Delsarte–Yudin bounds for 18 particles on a circle with the attractive–repulsive power law r² − 3r

N = 18 classical particles lie on the unit circle in ℝ², and r is the chord between two. The energy E sums r² − 3r over all 153 pairs, and E₀ is its minimum. Particles may coincide.

Bounds, including those on the energy's second difference in N, are rounded outwards (lower ones down, upper ones up). Gaps and the slack on the trial come from the printed bounds, and shares of the slack are rounded so that they add up.

Write r² − 3r as f(t), with t = x·y = 1 − r²/2. For a pair at the angle θ put P_k(t) = cos kθ. By the addition theorem, each structure factor S_k = 1 + (1/9) Σ_pairs P_k(t) is a sum of squares. For h = Σ c_k P_k,
E = 162 c₀ − 9 h(1) + Σ_pairs (f − h) + 9 Σ_(k≥1) c_k S_k,
so E₀ ≥ 162 c₀ − 9 h(1) if h ≤ f and c₁, c₂, … ≥ 0. Numerically f = −1.82 + 0.546 P₁ + 0.509 P₂ + 0.218 P₃ + 0.121 P₄ + 0.0772 P₅ + 0.0534 P₆ + 0.0392 P₇ + 0.0300 P₈ + … No coefficient with 1 ≤ k ≤ 20 is below −10⁻⁵.

Linear programs find h, and interval arithmetic proves h ≤ f. The dual optimum (uncertified) gives a particle w partners at each contact point t, and its first negative S_k shows the least degree worth trying next.
degree | t (w) with w ≥ 0.01 | f(t) | lower bound | next S_k ≤ −0.002 (k ≤ 30) | seconds
1 | −0.059 (17) | −2.248 | −344.0 | S₂ = −16 | 0.03
2 | −1 (5.9), 0.438 (11.1) | −2, −2.057 | −311.8 | S₃ = −16 | 0.03
3 | −0.717 (8.8), 0.651 (8.2) | −2.125, −1.808 | −301.87 | S₄ = −16 | 0.03
4 | −1 (3.5), −0.33 (7), 0.758 (6.4) | −2, −2.233, −1.603 | −297.80 | S₅ = −15 | 0.03
5 | −0.87 (5.9), −0.027 (5.8), 0.82 (5.2) | −2.062, −2.246, −1.44 | −295.81 | S₆ = −15 | 0.05
7 | −0.926 (4.4), −0.398 (4.4), 0.349 (4.3), 0.883 (3.8) | −2.036, −2.22, −2.121, −1.217 | −294.135 | S₈ = −15 | 0.04
9 | −0.952 (3.6), −0.598 (3.5), −0.024 (3.5), 0.55 (3.4), 0.913 (3) | −2.024, −2.167, −2.245, −1.946, −1.077 | −293.549 | S₁₀ = −14 | 0.07
12 | −1 (1.4), …, −0.147 (2.7), 0.315 (2.7), 0.701 (2.6), 0.933 (2.3) | −2, …, −2.25, −2.141, −1.722, −0.964 | −293.2771 | S₁₃ = −12 | 0.08
30 | −1 (1), …, 0.174 (2), 0.5 (2), 0.766 (2), 0.94 (2) | −2, …, −2.204, −2, −1.584, −0.919 | −293.222825 | – | 0.1

The best of 300 descents has, numerically, the same distances around every particle. Its pairs lie at t = −1 (×9), −0.940 (×18), −0.766 (×18), −1/2 (×18), −0.174 (×18), 0.174 (×18), 1/2 (×18), 0.766 (×18), 0.940 (×18), where f = −2.000, −2.029, −2.106, −2.196, −2.249, −2.204, −2.000, −1.584, −0.9213 (at the unrounded t). Its S_k start 0, 0, 0, 0, 0, 0, 0, 0. Its verified energy gives −293.222825 ≤ E₀ ≤ −293.222824. Random positions average −278.42, so the correlation energy (the amount that the upper bound saves) is 14.80. Relative to the correlation energy, the gap is 343% at degree 1, 126% at 2, 58% at 3, 31% at 4, 17% at 5, 6.2% at 7, 2.2% at 9, 0.37% at 12 and under 0.0001% at 30.

A short certificate is exactly
h = −1.83819 + 0.5116 P₁ + 0.4763 P₂ + 0.187 P₃ + 0.0917 P₄ + 0.0493 P₅ + 0.0273 P₆ + 0.0148 P₇ + 0.0074 P₈ + 0.0028 P₉,
with h ≤ f proved on 28 subintervals. It has h(1) = −0.46999 against f(1) = 0, so E₀ ≥ −293.557. Its slack on the trial is 0.334. From unrounded values, the S_k supply under 0.1% of that. The table shares out the rest, assigning the trial's pairs to the nearest local minimum of f − h.
t | P₁, P₂, P₃, P₄, P₅, P₆, P₇, P₈, P₉ | f | h | pairs | share of slack
−0.954 | −0.954, 0.82, −0.611, 0.346, −0.048, −0.253, 0.532, −0.761, 0.921 | −2.02260 | −2.02263 | 27 | 3.1%
−0.601 | −0.601, −0.278, 0.935, −0.846, 0.082, 0.747, −0.98, 0.431, 0.462 | −2.16624 | −2.16624 | 36 | 8.1%
−0.023 | −0.023, −0.999, 0.069, 0.996, −0.115, −0.99, 0.16, 0.983, −0.206 | −2.24515 | −2.24517 | 36 | 15.0%
0.552 | 0.552, −0.391, −0.983, −0.695, 0.216, 0.933, 0.814, −0.034, −0.852 | −1.94372 | −1.94386 | 18 | 2.9%
0.913 | 0.913, 0.667, 0.305, −0.11, −0.506, −0.814, −0.98, −0.976, −0.802 | −1.07740 | −1.07746 | 36 | 70.9%

The same h gives E₀ ≥ −0.919095N² + 0.234995N for every N.
N | lower | upper
16 | −231.529 | −231.352
17 | −261.624 | −261.377
18 | −293.557 | −293.222824
19 | −327.329 | −326.887
20 | −362.939 | −362.372
With the best bounds for 18, this puts E₀(19) − 2E₀(18) + E₀(17) between −2.51 and −1.81.